Saturation field of competing exchange on a modulated simple cubic lattice, J = (−1, 0.8, 1)

Spins 1/2 sit on an infinite simple cubic lattice with a periodic pattern of couplings. Its 3D cell has four sites (A1, A2, B1, B2), and B2(1,−1,−1) is B2 shifted by (1,−1,−1) cells. Each cell's twelve bonds form three symmetry classes:
class 1, J₁ = −1: A1–B1, A1–B2(1,−1,−1), A2–B1, A2–B2 (making chains)
class 2, J₂ = 0.8: A1–B1(1,0,0), A1–B2(0,−1,−1), A2–B1(1,0,0), A2–B2(−1,0,0) (making chains)
class 3, J₃ = 1: A1–B1(1,−1,0), A1–B2(0,0,−1), A2–B1(0,1,0), A2–B2(0,−1,0) (making chains)
H = Σ J Sᵢ·Sⱼ − h Σ Sᶻᵢ counts each bond once, with ħ = 1. Bound h*, the least h at which the fully polarized state is a ground state.

Bounds are rounded outwards (lower ones down, upper ones up). Gaps come from the printed bounds.

Let p₁, p₂, p₃ average the singlet projector Π = 1/4 − S·S by class, and n average ν = 1/2 − Sᶻ. A cell's energy exceeds the polarized state's by 4p₁ − 3.2 p₂ − 4p₃ + 4hn. Since 0 ≤ Πᵢⱼ ≤ νᵢ + νⱼ, and the antiferromagnetic couplings sum to 3.6 at A1 and 3.6 at B1, h* ≤ 3.6.

Give a magnon, or one flipped spin, the amplitudes u = 4, 1, 3, 3 on A1, A2, B1, B2, changing sign with each step along the first or third axis. A bond's Π is then (Δu)²/2, and by class Σ(Δu)² is 2 × 1² + 2 × 2² = 10, 2 × 4² + 2 × 7² = 130 and 2 × 2² + 2 × 7² = 106. So h* ≥ (−10 + 0.8 × 130 + 106)/(2 × 35) = 20/7 > 2.857.

This optimized state lies below the polarized one for h under its entry, by interval arithmetic.
state | h* ≥
one magnon, with Bloch phases (173°, −94°, −93°) per cell | 2.862
A search for compact bound states of two, three or four magnons found none that beats one magnon.

Spread the coefficients of 4p₁ − 3.2 p₂ − 4p₃ + 4hn over a cluster to make an operator W, perhaps with added terms whose weights cancel over equivalent places. If W ≥ 0, then summing its symmetry copies shows that no state lies below the polarized one, so h* ≤ h. Here is one of 12 clusters tried with tuned weights, the best trade-off of bound and simplicity in its size range:
I, a square with two of its 16 neighbours: A1, B1, A2(0,−1,0), B1(1,−1,0), A1(−1,0,0), B1(0,−1,0)
The table has the best h at which a search by Newton's method certified each, to 0.001, with the number of free weights in brackets.
cluster | sites | equal weights | tuned weights | added pair terms | added three-site terms | gap relative to 2.862 | seconds
I | 6 | 3.306 | 2.863 (8) | 2.863 (20) | 2.863 (36) | 0.035% | 0.4

At h = 2.87, number the sites of I from 1 to 6 and share out these weights evenly:
Π, class 1, total 4: 2 over 1–2; 2 over 3–6
Π, class 2, total −3.2: −1.6 over 2–5; −1.6 over 3–4
Π, class 3, total −4: −1 over 1–4; −2 over 2–3; −1 over 5–6
ν, A sites, total 5.74: 0.65 over 1; 2.87 over 3; 2.22 over 5
ν, B sites, total 5.74: 2.87 over 2; 2.22 over 4; 0.65 over 6
With 1 to 6 flipped spins, W's lowest levels are 0.0045, 0.18, 0.81, 2.6, 6.3, 11. Interval Cholesky factorization proves W ≥ 0.0044 outside the polarized state, where it vanishes, so h* ≤ 2.87. The table's 2.863 comes from a separate certificate at that h, with the weights tuned to seven decimals.

The best upper bound is the table's entry for I with tuned weights, whose certificate isn't printed. So 2.862 ≤ h* ≤ 2.863. The two sides are only 0.001 apart.